Lower bounds from spin-reflection positivity for a C₁₀H₁₀ non-Kekulé diradical with one square in the Pariser–Parr–Pople model

The molecule is C₁₀H₁₀, with the SMILES [CH2]C([CH2])=CC1=CC(C=C)=C1. Its 10 carbons, numbered in that order, have one π orbital each, and the 10 bonds are 1–2–3, 4–5–6–7–8–9, 2–4, 5–10 and 7–10. The Hamiltonian is H = −t Σ hᵢⱼ + U Σ nᵢ↑nᵢ↓ + Σ Vᵢⱼ(nᵢ − 1)(nⱼ − 1), where hᵢⱼ = Σσ (c†ᵢσ cⱼσ + h.c.) hops along a bond. Here t = 2.4 eV and U = 11.13 eV. The geometry is idealized as flat, with bonds of 1.4 Å, regular rings, radial bonds from the rings and 120° angles in the chains; 1–2–4–5, 2–4–5–6 and 10–7–8–9 are trans. The last sum has each pair of atoms once. At r Å apart, Vᵢⱼ is the Mataga–Nishimoto form U/(1 + Ur/14.4) rounded to 0.01 eV, which at the shortest distances gives 5.35 eV at 1.40 Å, 4.40 eV at 1.98 Å and 3.87 eV at 2.425 Å.

E(M) is the lowest energy of this finite lattice model with 10 π electrons and Sᶻ = M, that is, with total spin at least M. We certify these energies and the spin gap.

Bounds are rounded outwards (lower ones down, upper ones up), unless marked ≈. Differences and percentages come from the printed numbers.

Atoms 1, 3, 4, 6, 8 and 10 form one sublattice, against four in the other, and we start from half the difference, M = 1. Exchange particles and holes for the down spins, with a sign on one sublattice. A state becomes a 210×210 matrix W, indexed by the occupations a of six up electrons and b of six down holes. H acts as L(W) = TW + WT + D∘W, where T is the spinless hopping, ∘ multiplies entries, and D(a, b) = ½Σᵢⱼ Vᵢⱼ(aᵢ − bᵢ)(aⱼ − bⱼ) with Vᵢᵢ = 11.13 eV. Moving one electron from atom 1 to 2 costs D = 11.13 − 5.35 = 5.78 eV. The matrix V has no eigenvalue below 4.58 eV, so the cross term −a·Vb is minus a Gram matrix.

Replacing a Hermitian W by |W| can't raise that term and changes no other, so some lowest state has W₀ ⪰ 0 (Lieb). If W ≻ 0 and L(W) ⪰ eW, then E(1) tr(W₀W) = tr(W₀L(W)) ≥ e tr(W₀W). This matrix form of Barta's bound needs only 210×210 factorizations for 44,100 amplitudes. The Hückel levels are ±5.542, ±4.222, ±2.840, ±0.999 and 0 (twice) eV. W = 1 has L(W) = 2T, so the lowest six give e ≈ 2×(−13.603) = −27.206 eV. The best determinant found gives −15.11128 eV and a converged Lanczos vector −16.55792 eV. Errors below are measured from the latter, as shares of the correlation energy between the two, 1.44664 eV.

The matrix exp(−βT) is a projected spin-density-wave state, and multiplying its entries by exp(−gD), a Jastrow factor, keeps it positive (β and g are in 1/eV). With tr W² = 1 and δ = 10⁻⁷ added to the diagonal, the largest e and the Rayleigh quotient bracket E(1) (a dash is below −100):

β | g = 0 | g = 0.02 | g = 0.05 | g = 0.07 | g = 0.1
0.15 | [−19.8, −12.4] | [−20.3, −11.7] | [−21.1, −10.5] | [−21.5, −9.7] | [−22.2, −8.5]
0.3 | [−64, −15.1] | [−25.0, −15.1] | [−18.3, −14.6] | [−18.8, −14.1] | [−19.7, −13.1]
0.4 | [–, −15.1] | [−52, −15.5] | [−18.2, −15.58] | [−17.9, −15.3] | [−18.7, −14.5]
0.7 | [–, −14.3] | [–, −15.2] | [−32, −15.96] | [−21.9, −16.13] | [−18.8, −15.91]
1.5 | [–, −13.5] | [–, −14.5] | [−55, −15.67] | [−40, −16.06] | [−31, −16.14]
3 | [–, −13.2] | [–, −14.3] | [−77, −15.4] | [−59, −15.90] | [−66, −16.06]

The best lower bound here, at β = 0.4 and g = 0.07, errs by 93%, and the best upper bound, at β = 1.5 and g = 0.1, by 29%. The latter state's own lower bound is worse than that of W = 1. Lanczos vectors grown from W = 1 needn't be positive, so δ is tuned for their lower bounds.

steps | least eigenvalue of W | δ | E(1) ≥ | error | E(1) ≤ | error
4 | −0.03 | 0.1 | −20.18 | 250% | −14.325 | 154%
8 | −0.009 | 0.1 | −18.65 | 145% | −16.170 | 27%
12 | −0.01 | 0.1 | −20.50 | 272% | −16.469 | 6.1%
16 | −0.002 | 0.01 | −21.16 | 318% | −16.547 | 0.75%
24 | −2×10⁻⁴ | 0.003 | −18.36 | 125% | −16.55776 | 0.011%
32 | −10⁻⁵ | 10⁻⁴ | −16.69 | 9.1% | −16.55791 | 0.00069%

After 99 Lanczos steps, W's eigenvalues begin 0.856, 0.263, 0.204, 0.202 and 0.186. With δ = 10⁻⁹ it proves −16.55793 ≤ E(1) ≤ −16.55792 eV, in 0.5 s. Other sectors go the same way.

M | size of W | free electrons | E(M) ≥ | E(M) ≤ | E(M) − E(M − 1)
0 | 252 | −27.206 | −16.5580 | −16.5579 | –
1 | 210 | −27.206 | −16.5580 | −16.5579 | [−0.0001, 0.0001]
2 | 120 | −25.208 | −15.3884 | −15.3883 | [1.1695, 1.1697]
3 | 45 | −19.528 | −11.9095 | −11.9094 | [3.4788, 3.4790]
4 | 10 | −11.084 | −6.7084 | −6.7083 | [5.2010, 5.2012]
5 | 1 | 0.000 | 0.0000 | 0.0000 | [6.7083, 6.7084]

So E(1) belongs to a triplet, no state lies more than 0.0001 eV below it, and the lowest state of higher spin is 1.1695 to 1.1697 eV above it, against 1.998 eV for free electrons.